Bounds on ground-state correlations in the Hubbard model on the edge-centred cubic lattice at n = 1

Spin-½ electrons move on an infinite three-dimensional lattice with sites A, B, C and D in each cell. Each cell's bonds, with the far end's cell offset in brackets, are A–B, A–C, A–D, B–A(1,0,0), C–A(0,1,0), D–A(0,0,1). Coordination numbers are 6 for A, and 2 for B, C and D.

  H = −Σ_bonds t T_ij + Σ_sites (U/2) q_i²,

with T_ij = Σ_σ (c†_iσ c_jσ + h.c.) and q_i = n_i − 1. Here t = 1 and U = 4. There is n = 1 electron per site, and e is the ground-state energy per site. What can be proved about ⟨q(A000)²⟩ and ⟨S(A000)·S(B000)⟩, with S_i the spin at i, and about other local means, in any ground state averaged over the translations and point symmetries of H? Sites are named by position, so B100 is site B of cell (1,0,0).

Bounds and proved ranges are rounded outwards (lower ends down, upper ends up). Percentages and ratios come from the printed numbers.

Averaging also over spin rotations and the particle–hole symmetry changes none of the means bounded here. The state's expectation values (moments) have the given density, and obey four more kinds of constraint. Minimizing and maximizing a mean over all symmetric moments that do so is a semidefinite program, whose dual certifies the range.

Positivity: ⟨O†O⟩ ≥ 0 for every O on one bond, and for all linear combinations of the following. Operators are taken from windows: those of radius 0 to 3, counted in bonds, around the site B000 hold 1, 3, 13 and 23 sites. The largest supplies c_i; b_i. That of radius 2 supplies S_i; {n_i, n_i²}; c_i c_i; c†_i c_j; c_i c_j; q_i c_j; S_i c_j; c†_i c_j c_j; S_i S_j; S_i c_l. Here a pair i, j is a bond; l is two bonds from i; b_iσ = (2n_i,−σ − 1)c_iσ. Adjoints and all spin components are included. Positivity is also imposed for all O on the sites A000 B000 C000 D000. These involve 728 moments and give e ≥ −0.7044.

Energy: a ground state lies below every trial state. Uncorrelated sites, filled at random so as to minimize just the on-site terms, have energy 0. A Hartree–Fock state (local spins up to 0.42, a net spin of 0.25 per site) gives e ≤ −0.6246. Separate rods holding 5/6 of the bonds, in matrix-product states of bond dimension 50, give e ≤ −0.5477. So the moments' energy is held below −0.6246.

Stationarity: ⟨[H, O]⟩ = 0 for every number-conserving O. A search among O of low degree gave twelve independent equations with no new moments, raising the bound to −0.7037. Examples follow. We write P_ij = c†_i↑ c†_i↓ c_j↓ c_j↑ + h.c., X_ij = Σ_σ (c†_iσ c_jσ + h.c.)(n_i,−σ − ½), Y_ij = Σ_σ (c†_iσ c_jσ + h.c.)(n_i,−σ − n_j,−σ)², S_ij = ½ c†_i σ c_j + h.c. (σ being the Pauli matrices) and R_kij = c†_k↑ c†_k↓ (c_i↓ c_j↑ + c_j↓ c_i↑) + h.c.
O = Σ_σ (n_i,−σ − ½) c†_iσ c_jσ − h.c., with i = A100, j = B100, gives after merging equivalent terms
  −1 + 2⟨q(A100)²⟩ − ⟨q(A100) q(B100)⟩ + 4⟨S(A100)·S(B100)⟩ + 2⟨P(A100,B100)⟩ + 2⟨Y(A100,B100)⟩ + ⟨X(A100,A200)⟩ − 2⟨q(A100) T(B100,C100)⟩ + 8⟨S(A100)·S(B100,C100)⟩ + 4⟨R(A100,B100,C100)⟩ − 0.5⟨q(A100) T(B000,B100)⟩ + 2⟨S(A100)·S(B000,B100)⟩ + ⟨R(A100,B000,B100)⟩ = 0.
Without stationarity, the moments found at the lowest and highest ⟨q(A000)²⟩ make it −1.22 and 1.12.
O = Σ_σ (n_i,−σ − ½) c†_iσ c_jσ − h.c., with i = B100, j = A100, gives after merging equivalent terms
  −1 + 2⟨q(B100)²⟩ − ⟨q(A100) q(B100)⟩ + 4⟨S(A100)·S(B100)⟩ + 2⟨P(A100,B100)⟩ + 2⟨Y(A100,B100)⟩ + 4⟨X(B100,C100)⟩ + ⟨X(B000,B100)⟩ − 0.5⟨q(B100) T(A100,A200)⟩ + 2⟨S(B100)·S(A100,A200)⟩ + ⟨R(B100,A100,A200)⟩ = 0.
Without stationarity, the moments found at the lowest and highest ⟨q(A000)²⟩ make it −0.75 and 0.19.

Stability: the state is a ground state of H − μN for some chemical potential μ, so ⟨O†[H − μN, O]⟩ ≥ 0. This is imposed for linear combinations of one-site operators from the window of radius 2. Particle–hole symmetry allows μ = 0, so they may add or remove particles. For Hermitian O it is the sum rule ⟨[O, [H, O]]⟩ ≥ 0:
  O = q(A000) gives 6⟨T(A000,B000)⟩ ≥ 0.

The table has the proved ranges as constraints are added, and then as some are weakened again.
constraints | ⟨q(A000)²⟩ | ⟨S(A000)·S(B000)⟩ | seconds
single bonds and energy | 0.011 to 0.846 | −0.742 to 0.056 | <0.1
positivity and energy | 0.165 to 0.527 | −0.249 to −0.034 | 10
+ stationarity | 0.264 to 0.452 | −0.221 to −0.041 | 11
+ stability | 0.264 to 0.443 | −0.221 to −0.041 | 11
no energy ceiling | 0.116 to 0.465 | −0.239 to 0.130 | 8
no energy ceiling and no stability | 0.000 to 1.000 | −0.272 to 0.250 | 6
For ⟨q(A000)²⟩, stationarity narrows the range by 48%, and stability then narrows it by 4.8%. With no ceiling it is 1.9 times as wide, and there stability cuts 65% of the range. For ⟨S(A000)·S(B000)⟩, stationarity narrows the range by 16%. With no ceiling it is 2.1 times as wide, and there stability cuts 29% of the range.

With all constraints, the proved ranges are these, beside uncertified values.
mean | bonds apart | proved range | best trial state
⟨q(A000)²⟩ | 0 | 0.264 to 0.443 | 0.375
⟨q(B000)²⟩ | 0 | 0.105 to 0.211 | 0.153
⟨T(A000,B000)⟩ | 1 | 0.610 to 0.763 | 0.694
⟨S(A000)·S(B000)⟩ | 1 | −0.221 to −0.041 | −0.149
⟨S(B000)·S(C000)⟩ | 2 | −0.153 to 0.203 | 0.174
⟨S(B000)·S(B100)⟩ | 2 | −0.373 to 0.210 | 0.174
⟨S(A000)·S(A100)⟩ | 2 | −0.285 to 0.153 | 0.063
⟨q(A000) q(B000)⟩ | 1 | −0.100 to −0.006 | −0.060
⟨q(B000) q(B100)⟩ | 2 | −0.103 to 0.097 | −0.003
⟨q(A000) q(A100)⟩ | 2 | −0.171 to 0.158 | −0.001
⟨q(B000) q(C000)⟩ | 2 | −0.048 to 0.069 | −0.003
⟨P(A000,B000)⟩ | 1 | 0.016 to 0.084 | 0.060

The sign of the spin correlation is antiferromagnetic for ⟨S(A000)·S(B000)⟩, and left open for ⟨S(B000)·S(C000)⟩, ⟨S(B000)·S(B100)⟩ and ⟨S(A000)·S(A100)⟩. The ranges prove, for instance, ⟨q(A000)²⟩ > ⟨q(B000)²⟩. The energy itself is known to 13% of the 0.6246 gained over the uncorrelated sites: −0.7037 ≤ e ≤ −0.6246.